A ground-state bootstrap for a spin-½ chain with XIX, XZ and YY terms

Each site n ∈ ℤ has a spin ½, with Pauli matrices Xₙ, Yₙ, Zₙ, and

H = Σₙ [XₙXₙ₊₂ − 1.5 XₙZₙ₊₁ + YₙYₙ₊₁].

Without a trial state, bound ⟨YₙYₙ₊₁⟩ and the energy per site, e, in every translation-invariant ground state.

Bounds are rounded outwards (lower ones down, upper ones up). Widths and percentages come from the printed bounds.

A ground state is stationary and no local operator A can lower its energy, so ⟨[H, A]⟩ = 0 and ⟨A†[H, A]⟩ ≥ 0. Here

[H, Xₙ] = 2i(−1.5Xₙ₋₁Yₙ − Yₙ₋₁Zₙ − ZₙYₙ₊₁),
[H, Yₙ] = 2i(1.5Xₙ₋₁Xₙ − 1.5ZₙZₙ₊₁ + Xₙ₋₂Zₙ + ZₙXₙ₊₂),
[H, Zₙ] = 2i(Yₙ₋₁Xₙ + XₙYₙ₊₁ + 1.5YₙZₙ₊₁ − Xₙ₋₂Yₙ − YₙXₙ₊₂).

A semidefinite program over locally translation-invariant density matrices on four spins gives only ⟨YₙYₙ₊₁⟩ ≥ −1. Each line adds one equation, or the real part of one inequality, rescaled and with its strings translated to the origin. It was picked for its gain and brevity, from up to 12 violated ones tried at that step. Its value at the previous optimum and the program's new bound follow. Any last steps that gained almost nothing are left out.
- A = 2Y₁ − Y₂ + iZ₁Z₂: ⟨16X₁Z₂ + Y₁Y₂ − 2Z₁X₂ − 14X₁X₃ + 3Z₁Z₃ + 4X₁Z₄ − 2Z₁X₄⟩ ≥ 6 (was −1.00), and now ⟨YₙYₙ₊₁⟩ ≥ −0.914.
- A = Y₁ − Y₂ + iX₁X₂: ⟨9X₁Z₂ + Y₁Y₂ − 3Z₁X₂ − X₁X₃⟩ ≥ 3 (was −0.51), and now ⟨YₙYₙ₊₁⟩ ≥ −0.912.
- A = Y₁ − Y₂ + iZ₁Z₂: ⟨7X₁Z₂ + Y₁Y₂ − Z₁X₂ − 8X₁X₃ + 3Z₁Z₃ + 2X₁Z₄ − 2Z₁X₄⟩ ≥ 3 (was 2.34), and now ⟨YₙYₙ₊₁⟩ ≥ −0.885.

Starting afresh from ⟨YₙYₙ₊₁⟩ ≤ 1:
- A = 3X₁ + iZ₁Y₂: ⟨15X₁Z₂ − 20Y₁Y₂ − 4X₁X₃ − 6Y₁Y₃⟩ ≥ 6 (was −26.00), and now ⟨YₙYₙ₊₁⟩ ≤ 0.257.
- A = 2X₁ − 2iY₁X₂ + iZ₁Y₂: ⟨11X₁Z₂ − 36Y₁Y₂ − 16Z₁X₂ − 8Y₁Y₃ − 8X₁Z₄⟩ ≥ 8 (was −5.11), and now ⟨YₙYₙ₊₁⟩ ≤ 0.215.
- A = 2X₁ + Z₂ − 2iY₁X₂: ⟨11X₁Z₂ − 36Y₁Y₂ − 8Z₁X₂ + 4X₁X₃ − 8Y₁Y₃⟩ ≥ 8 (was −1.58), and now ⟨YₙYₙ₊₁⟩ ≤ 0.065.
- A = 2Y₂ − 2iX₁X₂ − iZ₁Z₂: ⟨23X₁Z₂ − 4Y₁Y₂ − 6Z₁X₂ − 12X₁X₃ + 8Y₁Y₃ + 6Z₁Z₃ − 4Z₁X₄⟩ ≥ 12 (was −2.78), and now ⟨YₙYₙ₊₁⟩ ≤ 0.046.

Starting afresh from e ≤ 2.061:
- A = Z₁ − iY₁Z₂: ⟨6X₁Z₂ − 4Y₁Y₂ + 4Z₁X₂ − 6X₁X₃ + 2X₁Z₄⟩ ≥ 3 (was −13.48), and now e ≤ 0.302.
- A = Y₂ − iX₁X₂: ⟨6X₁Z₂ − 2Y₁Y₂ − 2X₁X₃⟩ ≥ 3 (was −2.51), and now e ≤ −0.439.
- A = 2Z₂ − 2iY₁X₂ + iZ₁Y₂: ⟨11X₁Z₂ − 36Y₁Y₂ − 16Z₁X₂ − 40X₁X₃ − 16Y₁Y₃ + 12Z₁Z₃ − 8X₁Z₄ − 8Z₁X₄⟩ ≥ 16 (was −23.65), and now e ≤ −0.739.

The state may be averaged over complex conjugation and over the Pauli strings that commute with H, which settles many equations. With the remaining ones that fit the window (for single strings A within it), and the inequalities of all A on k adjacent spins, the bounds are as follows. Widths are those of e, relative to the estimate |e| ≈ 1.79116 from the trial state below.

spins | k | equations | ⟨YₙYₙ₊₁⟩ | e | width / |e| | time
3 | 1 | 0 | −1 to 0.469 | −2.061 to 0.001 | 115% | 0.07 s
4 | 2 | 0 | −0.851 to −0.034 | −2.061 to −0.953 | 62% | 0.1 s
5 | 3 | 8 | −0.635 to −0.287 | −1.899 to −1.337 | 31% | 0.3 s
6 | 4 | 24 | −0.632 to −0.335 | −1.899 to −1.529 | 21% | 6 s

A matrix-product state of bond dimension 32 has ⟨YₙYₙ₊₁⟩ = −0.4278 and proves e ≤ −1.79116. On six spins:

conditions | ⟨YₙYₙ₊₁⟩
equations only | −0.655 to 0.655
equations, k = 1 | −0.655 to 0.366
equations, k = 2 | −0.654 to −0.091
equations, k = 3 | −0.632 to −0.296
equations, k = 4 | −0.632 to −0.335
e ≤ −1.79116 only | −0.696 to −0.227
equations, k = 4, e ≤ −1.79116 | −0.525 to −0.364

The interval from commutators, of width 0.297, is 1.6 times narrower than the one from the trial energy, of width 0.469. On six spins positivity alone gives e ≥ −1.899, and commutators add nothing to these digits. Without a trial state, the best bounds are −0.632 ≤ ⟨YₙYₙ₊₁⟩ ≤ −0.335 and −1.899 ≤ e ≤ −1.529. They come from the first table's row for six spins. The programs' certificates are not printed.